Ising trigonal bipyramid of five spins with a staggered mode

With Pauli matrices X, Y, Z, and no cut-off on the quanta, whose energy is the unit,
H = h + a†a + gV(a + a†), g = 0.5,
h = X₁ + X₂ + X₃ + X₄ + X₅ − 0.5(Z₁Z₂ + Z₁Z₃ + Z₁Z₄ + Z₁Z₅ + Z₂Z₃ + Z₂Z₄ + Z₂Z₅ + Z₃Z₄ + Z₃Z₅),
V = X₁ − X₂ − X₃ − X₄ − X₅.
Enclose the lowest energy E.

Bounds are rounded outwards (lower ones down, upper ones up). Gaps come from the printed numbers.

h has the lowest level −6.100. With |A|² = A†A, dropping |a + gV|² leaves h − 0.25V² ≥ −9.686, where
V² = 5 − 2(X₁X₂ + X₁X₃ + X₁X₄ + X₁X₅ − X₂X₃ − X₂X₄ − X₂X₅ − X₃X₄ − X₃X₅ − X₄X₅).
The bound ignores the commutators
C = [h, V] = −i(Y₁Z₂ − Z₁Y₂ + Y₁Z₃ − Z₁Y₃ + Y₁Z₄ − Z₁Y₄ + Y₁Z₅ − Z₁Y₅ − Y₂Z₃ − Z₂Y₃ − Y₂Z₄ − Z₂Y₄ − Y₂Z₅ − Z₂Y₅ − Y₃Z₄ − Z₃Y₄ − Y₃Z₅ − Z₃Y₅),
D = [V, C] = 4(Y₁Y₂ + Z₁Z₂ + Y₁Y₃ + Z₁Z₃ + Y₁Y₄ + Z₁Z₄ + Y₁Y₅ + Z₁Z₅ − Y₂Y₃ + Z₂Z₃ − Y₂Y₄ + Z₂Z₄ − Y₂Y₅ + Z₂Z₅ − Y₃Y₄ + Z₃Z₄ − Y₃Y₅ + Z₃Z₅),
C†C = 18 − 2(X₁X₂ + X₁X₃ + X₁X₄ + X₁X₅ − X₂X₃ − X₂X₄ − X₂X₅ − X₃X₄ − X₃X₅) − 6(Y₁Y₂ − Z₁Z₂ + Y₁Y₃ − Z₁Z₃ − Y₂Y₃ − Z₂Z₃ − Y₄Y₅ − Z₄Z₅) − 4(Y₁Y₄ − Z₁Z₄ + Y₁Y₅ − Z₁Z₅ − Y₂Y₄ − Z₂Z₄ − Y₂Y₅ − Z₂Z₅ − Y₃Y₄ − Z₃Z₄ − Y₃Y₅ − Z₃Z₅) − 4(Y₁Y₂Z₃Z₄ + Y₁Z₂Y₃Z₄ + Y₁Z₂Z₃Y₄ − Z₁Y₂Y₃Z₄ − Z₁Y₂Z₃Y₄ − Z₁Z₂Y₃Y₄ + Y₁Y₂Z₃Z₅ + Y₁Z₂Y₃Z₅ + Y₁Z₂Z₃Y₅ − Z₁Y₂Y₃Z₅ − Z₁Y₂Z₃Y₅ − Z₁Z₂Y₃Y₅ + Y₁Y₂Z₄Z₅ − Z₁Z₂Y₄Y₅ + Y₁Y₃Z₄Z₅ − Z₁Z₃Y₄Y₅ − Y₂Y₃Z₄Z₅ − Z₂Z₃Y₄Y₅) − 2(Y₁Z₂Y₄Z₅ + Y₁Z₂Z₄Y₅ − Z₁Y₂Y₄Z₅ − Z₁Y₂Z₄Y₅ + Y₁Z₃Y₄Z₅ + Y₁Z₃Z₄Y₅ − Z₁Y₃Y₄Z₅ − Z₁Y₃Z₄Y₅ − Y₂Z₃Y₄Z₅ − Y₂Z₃Z₄Y₅ − Z₂Y₃Y₄Z₅ − Z₂Y₃Z₄Y₅).

Eigenstates have ⟨[H, Va]⟩ = ⟨(C − V)a − gV²⟩ = 0. Adding cg times this and its adjoint turns the square into |a + g(1 − c)V − gcC|², and leaves h − g²[(1 + c²)V² − c(1 − c)D + c²C†C]. Its lowest level, a lower bound on E for any c, is at least −9.626 at c = 0.02, −9.603 at 0.03, −9.572 at 0.05, −9.578 at 0.1 and −9.700 at 0.15 (near the best of eleven values tried, 20 ms in all). For c = 0.05 the operator is
h − 0.250625V² + 0.011875D − 0.000625C†C.

The adiabatic bound works with the coordinate q = (a + a†)/2 instead. The zero-point energy of an oscillator of frequency κ gives a†a ≥ (1 − κ²)q² − (1 − κ)/2, and what is left can be minimized at each q. The lowest level of h + qV is concave in q, so it lies above its chords, and its slope is at most 5 in size. At q = −3.2, −2.8, …, 3.2 it is at least −19.182, −17.21, −15.248, −13.302, −11.387, −9.537, −8.107, −7.043, −6.101, −5.437, −5.244, −5.528, −6.334, −7.741, −9.487, −11.36, −13.285. With κ = 0.05 the worst piece is −3.476 + 4.905q + 0.9975q² − 0.475, at q ≈ −2.459, so E ≥ −9.981. A finer and wider grid gives −9.980 at κ = 0.05, and a coherent state at q = −2.4 gives E ≤ −9.487.

Ritz gives −6.905 with 1 quantum, −7.346 with 2, −8.198 with 4, −9.211 with 8 and −9.5003 with 16. From below, E ≥ x if every 32×32 pivot Fₙ = h + n − x − (n + 1)g²VFₙ₊₁⁻¹V is positive, where a completed square shows Fₙ ≥ n/2 for large n. With that and Ritz at 42 quanta, E is in [−9.5016340, −9.5016339] (0.1 s). Relative to the shift from h's level (≈ 3.40) the gaps are 5.4% (square), 2.1% (commutator) and 14% (adiabatic).

uncertified means | h | V² | D | C†C
lowest level at c = 0 | −3.95 | 22.93 | 13.89 | 34.17
at c = 0.05 | −3.76 | 23.62 | 11.23 | 34.95
Ritz state, with ⟨a†a⟩ ≈ 5.9 | −3.53 | 24.25 | 8.06 | 36.31

As g varies, with the lower bounds on the left:
g | square | commutator (c) | adiabatic (κ) | E | coherent state
0.125 | −6.216 | −6.192 (0.15) | −6.399 (0.7) | [−6.182, −6.181] | −6.172
0.25 | −6.569 | −6.486 (0.15) | −6.807 (0.4) | [−6.456, −6.455] | −6.431
0.375 | −7.376 | −7.168 (0.15) | −7.466 (0.1) | [−7.045, −7.044] | −6.985
0.5 | −9.686 | −9.572 (0.05) | −9.980 (0.05) | [−9.502, −9.501] | −9.487
0.75 | −17.237 | −17.188 (0.03) | −17.665 (0) | [−17.167, −17.166] | −17.163
1 | −28.096 | −28.070 (0.02) | −28.557 (0) | [−28.058, −28.057] | −28.056